Two bosons in a row of four wells, in one dimension

Two bosons (ħ = m = 1) move in the continuum on the whole line, in the potential v(x) = −5/cosh²(x + 3) − 5/cosh²(x + 1) − 4/cosh²(x − 1) − 4/cosh²(x − 3). They have the Gaussian repulsion w(r) = 4 exp(−r²). E is the lowest level, and E′ the second level.

Bounds, including those on v, orbital energies and Onsager's cost, are rounded outwards (lower ones down, upper ones up). Tabulated gaps come from the printed numbers.

Cutting the line at ±7 with Neumann conditions can only lower E, and v ≥ −0.007 outside. With one or two particles out there, their repulsion dropped and the rest bounded as below, the energy is at least −4.736 − 0.007 = −4.743 or −2 × 0.007 = −0.014. So a lower bound for |x| < 7 holds on the whole line, up to −4.743.

Inside the cuts, orbitals 1 to 5 have energies of at least −4.736, −4.154, −3.779, −3.222, −2.565. Dropping w gives E ≥ −2 × 4.736 = −9.472.

Onsager: w is positive definite, so the two particles with countercharges 0.5, 0.6, 0.4 and 0.2 at −3, −1, 1 and 3 have energy ≥ 0, self-terms included. In place of their repulsion, v gains 0.5w(|x + 3|) + 0.6w(|x + 1|) + 0.4w(|x − 1|) + 0.2w(|x − 3|), at a cost of ½(2 + 0.5² + 0.6² + 0.4² + 0.2²)w(0) + 0.62w(2) + 0.32w(4) + 0.1w(6) ≤ 5.666. The new levels inside the cuts give E ≥ −2 × 2.779 − 5.666 = −11.224, worse than dropping w.

A preliminary trial state gives E ≤ −8.65. Bazley's inequality w ≥ P[P(w + c)⁻¹P]⁻¹P − c holds for any projection P and shift c > 0. If P keeps the orbital products with energy under the cutoff −8.65 + c, all others stay at or above −8.65, and a finite matrix gives the bound. For the orbitals (1,1) alone, ⟨w⟩ ≈ 2.002 would become 1/0.6955 − 0.5 ≈ 0.938 at c = 0.5. The cutoff −8.15 keeps (1,1), (1,2), (1,3) and (2,2), where 1/(w + 0.5) ≈ [[0.696, 0.120, 0.305, −0.346], [0.120, 0.773, −0.270, −0.228], [0.305, −0.270, 1.482, −0.294], [−0.346, −0.228, −0.294, 1.109]]. From unrounded entries and orbital energies, H becomes [[−8.1200, −0.2815, −0.3469, 0.4274], [−0.2815, −7.8049, 0.4149, 0.3472], [−0.3469, 0.4149, −8.1515, 0.2055], [0.4274, 0.3472, 0.2055, −7.6463]], which gives −8.694. The best trial state's main configurations in the first eight orbitals have these uncertified weights.
orbitals | energy | in that matrix's lowest state | in the best trial state
(1,1) | −2 × 4.736 = −9.472 | 0.5189 | 0.4464
(1,3) | −4.736 − 3.779 = −8.515 | 0.2513 | 0.3216
(2,2) | −2 × 4.154 = −8.308 | 0.2011 | 0.2004
(1,2) | −4.736 − 4.154 = −8.890 | 0.0287 | 0.0095
(1,4) | −4.736 − 3.222 = −7.958 | left out | 0.0076
(1,5) | −4.736 − 2.565 = −7.301 | left out | 0.0072
(2,5) | −4.154 − 2.565 = −6.719 | left out | 0.0022
all others | – | under 0.0005 | 0.0051

Rayleigh–Ritz with walls at ±7 gives upper bounds, and gaps are relative to w's effect, 0.819.
c | cutoff | Neumann states | lower | upper | gap | time
0.5 | −8.15 | 4 | −8.694 | −8.598 | 12% | 40 ms
2 | −6.65 | 11 | −8.6562 | −8.6471 | 1.1% | 40 ms
5 | −3.65 | 38 | −8.6539 | −8.6526 | 0.16% | 50 ms
10 | 1.35 | 112 | −8.65343 | −8.65312 | 0.038% | 60 ms
30 | 21.35 | 440 | −8.6533759 | −8.6533731 | 0.00034% | 0.28 s
So −8.6533759 ≤ E ≤ −8.6533731. Even without w, the enclosures of the orbital energies would leave a gap of 1.8×10⁻⁶. Removing one particle leaves one particle in [−4.73528, −4.73526], costing 3.9180931 to 3.9181159.

The same method encloses the other states.
state | bound without w (inside the cuts) | main orbitals and weight | lower | upper | minus E
second level | −8.890 | (1,3), 36% | −8.3605853 | −8.3605825 | [0.2927878, 0.2927934]
third level | −8.515 | (1,4), 39% | −7.8735758 | −7.8735730 | [0.7797973, 0.7798029]

Other repulsions give:
w | E | E′ − E
0.4 exp(−r²) | [−9.28535, −9.28534] | [0.56076, 0.56078]
exp(−r²) | [−9.06744, −9.06743] | [0.49589, 0.49591]
2 exp(−r²) | [−8.84365, −8.84364] | [0.37881, 0.37883]
6 exp(−r²) | [−8.57344, −8.57342] | [0.28122, 0.28126]